Closed walks for free fermions on an open chain of six sites

Each site has one fermion mode, and the number of particles is free. Enclose the lowest eigenvalue E₀ of
  (a) H = (−3c₁†c₂ − c₂†c₃ − 2c₃†c₄ − c₄†c₅ − 3c₅†c₆ + h.c.)
  (b) H = (−2c₁†c₂ − c₂†c₃ − 2c₃†c₄ − c₄†c₅ − 2c₅†c₆ + h.c.)
  (c) H = (−c₁†c₂ − c₂†c₃ − c₃†c₄ − c₄†c₅ − c₅†c₆ + h.c.)

Bounds, including intermediate ones, are rounded outwards (lower ones down, upper ones up). Percentages come from the rounded numbers as printed.

(a) Let T be the one-particle matrix. Filling its negative levels gives E₀ = (tr T − S)/2, with S = tr |T|. S is bounded through the traces of powers of T, which are sums over closed walks. Here tr T = 0. Applied to each site's unit vector, T, T² and T³ give
  site 1 (and 6, in another order): (0, −3, 0, 0, 0, 0), (9, 0, 3, 0, 0, 0), (0, −30, 0, −6, 0, 0)
  site 2 (and 5): (−3, 0, −1, 0, 0, 0), (0, 10, 0, 2, 0, 0), (−30, 0, −14, 0, −2, 0)
  site 3 (and 4): (0, −1, 0, −2, 0, 0), (3, 0, 5, 0, 2, 0), (0, −14, 0, −12, 0, −6)
Their squared norms add up to tr T² = 2·9 + 2·10 + 2·5 = 48, tr T⁴ = 2·90 + 2·104 + 2·38 = 464 and tr T⁶ = 2·936 + 2·1100 + 2·376 = 4824. By Hölder's inequality, √((tr T²)³/tr T⁴) ≤ S ≤ √(n tr T²) for n sites. That is √(48³/464) ≤ S ≤ √(6·48), or 15.4384 ≤ S ≤ 16.9706.

By the rows' sums of absolute values, every level has a size x between 0 and 4. Sum over the levels a polynomial that is nonnegative there, and whose only odd power is x:
  (2x − 5)²(4 − x)(x + 9) = −4x⁴ + 219x² − 845x + 900, so S ≤ (−4·464 + 219·48 + 900·6)/845 ≤ 16.6344
  (x² − 5x + 6)²(x² + 10x + 31) = x⁶ − 32x⁴ + 583x² − 1500x + 1116, so S ≤ (4824 − 32·464 + 583·48 + 1116·6)/1500 = 6164/375 ≤ 16.4374
  x(x − 3)²(4 − x)(5x² + 50x + 147) = −5x⁶ + 188x⁴ − 3051x² + 5292x, so S ≥ (5·4824 − 188·464 + 3051·48)/5292 ≥ 15.7475
Finally, E₀ = −S/2.

Hence −8.2187 ≤ E₀ ≤ −7.8737, a gap of 4.4% of the upper bound's depth below the spectrum's mean (at 0). Numerically (uncertified) E₀ ≈ −8.1993, so the upper bound has 94% of the slack.

(b) Here tr T = 0. Applied to each site's unit vector, T, T² and T³ give
  site 1 (and 6): (0, −2, 0, 0, 0, 0), (4, 0, 2, 0, 0, 0), (0, −10, 0, −4, 0, 0)
  site 2 (and 5): (−2, 0, −1, 0, 0, 0), (0, 5, 0, 2, 0, 0), (−10, 0, −9, 0, −2, 0)
  site 3 (and 4): (0, −1, 0, −2, 0, 0), (2, 0, 5, 0, 2, 0), (0, −9, 0, −12, 0, −4)
So tr T² = 2·4 + 2·5 + 2·5 = 28, tr T⁴ = 2·20 + 2·29 + 2·33 = 164 and tr T⁶ = 2·116 + 2·185 + 2·241 = 1084. By Hölder's inequality, √(28³/164) ≤ S ≤ √(6·28), or 11.5695 ≤ S ≤ 12.9615.

Now x ≤ 3:
  (x − 2)²(3 − x)(x + 7) = −x⁴ + 33x² − 100x + 84, so S ≤ (−164 + 33·28 + 84·6)/100 = 12.64
  (2x² − 9x + 10)²(4x² + 36x + 101) = 16x⁶ − 408x⁴ + 6141x² − 14580x + 10100, so S ≤ (16·1084 − 408·164 + 6141·28 + 10100·6)/14580 = 9149/729 ≤ 12.5501
  x(x − 2)²(3 − x)(7x² + 49x + 100) = −7x⁶ + 131x⁴ − 1012x² + 1200x, so S ≥ (7·1084 − 131·164 + 1012·28)/1200 = 361/30 ≥ 12.0333
Finally, E₀ = −S/2.

Hence −6.2751 ≤ E₀ ≤ −6.0166, a gap of 4.3% of the upper bound's depth below the spectrum's mean (at 0). Numerically E₀ ≈ −6.2498, so the upper bound has 90% of the slack.

(c) Here tr T = 0. Applied to each site's unit vector, T, T² and T³ give
  site 1 (and 6): (0, −1, 0, 0, 0, 0), (1, 0, 1, 0, 0, 0), (0, −2, 0, −1, 0, 0)
  site 2 (and 5): (−1, 0, −1, 0, 0, 0), (0, 2, 0, 1, 0, 0), (−2, 0, −3, 0, −1, 0)
  site 3 (and 4): (0, −1, 0, −1, 0, 0), (1, 0, 2, 0, 1, 0), (0, −3, 0, −3, 0, −1)
So tr T² = 2 + 2·2 + 2·2 = 10, tr T⁴ = 2·2 + 2·5 + 2·6 = 26 and tr T⁶ = 2·5 + 2·14 + 2·19 = 76. By Hölder's inequality, √(10³/26) ≤ S ≤ √(6·10), or 6.2017 ≤ S ≤ 7.7460.

Now x ≤ 2:
  (x − 1)²(2 − x)(x + 4) = −x⁴ + 11x² − 18x + 8, so S ≤ (−26 + 11·10 + 8·6)/18 = 22/3 ≤ 7.3334
  (x² − 3x + 2)²(x² + 6x + 11) = x⁶ − 12x⁴ + 75x² − 108x + 44, so S ≤ (76 − 12·26 + 75·10 + 44·6)/108 = 389/54 ≤ 7.2038
  x(2x − 3)²(2 − x)(20x² + 100x + 147) = −80x⁶ + 752x⁴ − 3051x² + 2646x, so S ≥ (80·76 − 752·26 + 3051·10)/2646 = 1217/189 ≥ 6.4391
Finally, E₀ = −S/2.

Hence −3.6019 ≤ E₀ ≤ −3.2195, a gap of 12% of the upper bound's depth below the spectrum's mean (at 0). Numerically E₀ ≈ −3.4940, so the upper bound has 72% of the slack.